Weighted Anderson clusters for the spin-(1, ½, 1) Heisenberg double comb

Each cell n ∈ ℤ has spins aₙ, bₙ and cₙ of lengths 1, ½ and 1 (ħ = 1), and

H = Σₙ [bₙ·bₙ₊₁ + 0.75 (aₙ·bₙ + bₙ·cₙ)].

Bound the ground-state energy per cell, e, by sharing each coupling among its copies in a finite cluster, equally and then optimally.

Gaps and percentage ranges come from the printed, rounded bounds, and the ranges are rounded outwards (lower ends down, upper ends up).

If the translates of K add up to H, then e is at least K's lowest level. All bounds are verified and rounded outwards. On the consecutive sites b₁, c₁, a₂, b₂ (written b₁…b₂), equal shares give

K = b₁·b₂ + (3/4) (a₂·b₂ + b₁·c₁).

For total spin 0, with b₁ + c₁ of length ½ or 3/2, the matrix is [[−19/12, √2/3], [√2/3, 1/3]]. The sectors of K begin at −(5 + √73)/8 ≈ −1.6930005 for total spin 0 (2 multiplets), −1.600 for 1 (4), −0.931 for 2 (3) and 1 for 3 (1). So e ≥ −1.69301.

On a₁…b₂, equal shares give

K = b₁·b₂ + (3/8) (a₁·b₁ + a₂·b₂) + (3/4) b₁·c₁.

The sectors of K begin at −1.259 for total spin 0 (4 multiplets), −1.4784 for 1 (9), −1.388 for 2 (8), −1.050 for 3 (4) and 1 for 4 (1). So e ≥ −1.479.

The lowest multiplet has ⟨a₁·b₁⟩ = −0.51 and ⟨a₂·b₂⟩ = −0.86. To first order, moving part of a positive coupling to a copy with a higher mean raises the level. Optimizing and rounding gives

K = b₁·b₂ + 0.75 a₁·b₁ + 0.75 b₁·c₁.

For total spin 3, with a₁ + b₁, a₁ + b₁ + c₁ and a₁ + b₁ + c₁ + a₂ of lengths (½, 3/2, 5/2), (3/2, 3/2, 5/2), (3/2, 5/2, 5/2) or (3/2, 5/2, 7/2), the matrix is [[−23/24, 19√5/60, √105/105, 2√21/21], [19√5/60, 37/120, −√21/105, −2√105/105], [√105/105, −√21/105, 34/35, −2√5/35], [2√21/21, −2√105/105, −2√5/35, 3/7]]. The sectors of K begin at −1.053 for total spin 0, −(7 + √241)/16 ≈ −1.408 for 1, −(7 + √241)/16 ≈ −1.408 for 2, −(7 + √241)/16 ≈ −1.408 for 3 and 1 for 4. So e ≥ −1.408. These shares leave a₂ out altogether.

Matrix-product states of bond dimension χ give e ≤ −1.293 (χ = 2), −1.301 (χ = 4), −1.307 (χ = 8), −1.309 (χ = 16) and −1.310 (χ = 32 to 48). For 9 of the 16 clusters tried, picked by their results, the table has the lower bound with equal shares, that level's total spin, and the bound with optimized shares. A gap is the distance to −1.310 as a fraction of |e| ≈ 1.310.

cluster | spins | states | equal shares | total spin | gap | optimized | gap | time
b₁…b₂ | 4 | 36 | −1.69301 | 0 | 29% | −1.69301 | 29% | 0.01 s
a₁…b₂ | 5 | 108 | −1.479 | 1 | 13% | −1.408 | 7.5% | 0.03 s
a₁…c₂ | 6 | 324 | −1.408 | 0 | 7.5% | −1.408 | 7.5% | 0.01 s
b₁…b₃ | 7 | 648 | −1.485 | ½ | 13% | −1.345 | 2.7% | 0.1 s
a₁…b₃ | 8 | 1944 | −1.403 | ½ | 7.1% | −1.343 | 2.5% | 0.2 s
b₁…c₃ | 8 | 1944 | −1.403 | ½ | 7.1% | −1.343 | 2.5% | 0.2 s
c₁…a₄ | 8 | 2916 | −1.408 | degenerate | 7.5% | −1.408 | 7.5% | 0.03 s
a₁…c₃ | 9 | 5832 | −1.349 | 3/2 | 3.0% | −1.334 | 1.8% | 0.1 s
a₁…a₄ | 10 | 17496 | −1.349 | degenerate | 3.0% | −1.334 | 1.8% | 0.9 s

So −1.334 ≤ e ≤ −1.310. The lower bound comes from the row a₁…c₃, whose shares are listed below. Optimized, b₁…b₃ already beats the −1.349 of nine spins with equal shares. The cluster c₁…a₄, which cuts b₁·b₂, b₁·c₁ on the left and b₃·b₄, a₄·b₄ on the right, leaves an optimized gap of 0.098, which is 3.0 times the 0.033 of b₁…c₃, which cuts b₀·b₁, a₁·b₁ on the left and b₃·b₄ on the right. On b₁…c₃ optimizing gains 0.060. With the rest kept equal, reweighting bₙ·bₙ₊₁ alone recovers 0.8% of the unrounded gain; aₙ·bₙ and bₙ·cₙ alone, 99.9% (separate gains need not add up).

On a₁…c₃, the rounded shares below, listed from left to right, prove e ≥ −1.334. At the optimum, some state of the lowest level gives all copies of a term one mean. The means are uncertified.

term | copies' means at equal shares | new shares | common mean at the optimum | trial state
bₙ·bₙ₊₁ | −0.31, −0.31 | 0.5, 0.5 | −0.288 | −0.251
aₙ·bₙ | −0.70, −0.66, −0.70 | 0.09, 0.57, 0.09 | −0.697 | −0.706
bₙ·cₙ | −0.70, −0.66, −0.70 | 0.09, 0.57, 0.09 | −0.697 | −0.706

The classical energy is −1, so fluctuations deepen it by 31.0 to 33.4%. Linear spin-wave theory gives −1.2944, above [−1.334, −1.310].

With coupling J on aₙ·bₙ and bₙ·cₙ, the cluster a₁…b₂ has these rounded best shares. The upper bounds use χ ≤ 16.

J | equal-share bound | shares of aₙ·bₙ | e ≥ | e ≤
0.375 | −0.976 | 0.375, 0 | −0.957 | −0.803
1.125 | −2.058 | 1.125, 0 | −1.927 | −1.849
1.5 | −2.662 | 1.5, 0 | −2.467 | −2.399
2.25 | −3.894 | 2.25, 0 | −3.569 | −3.512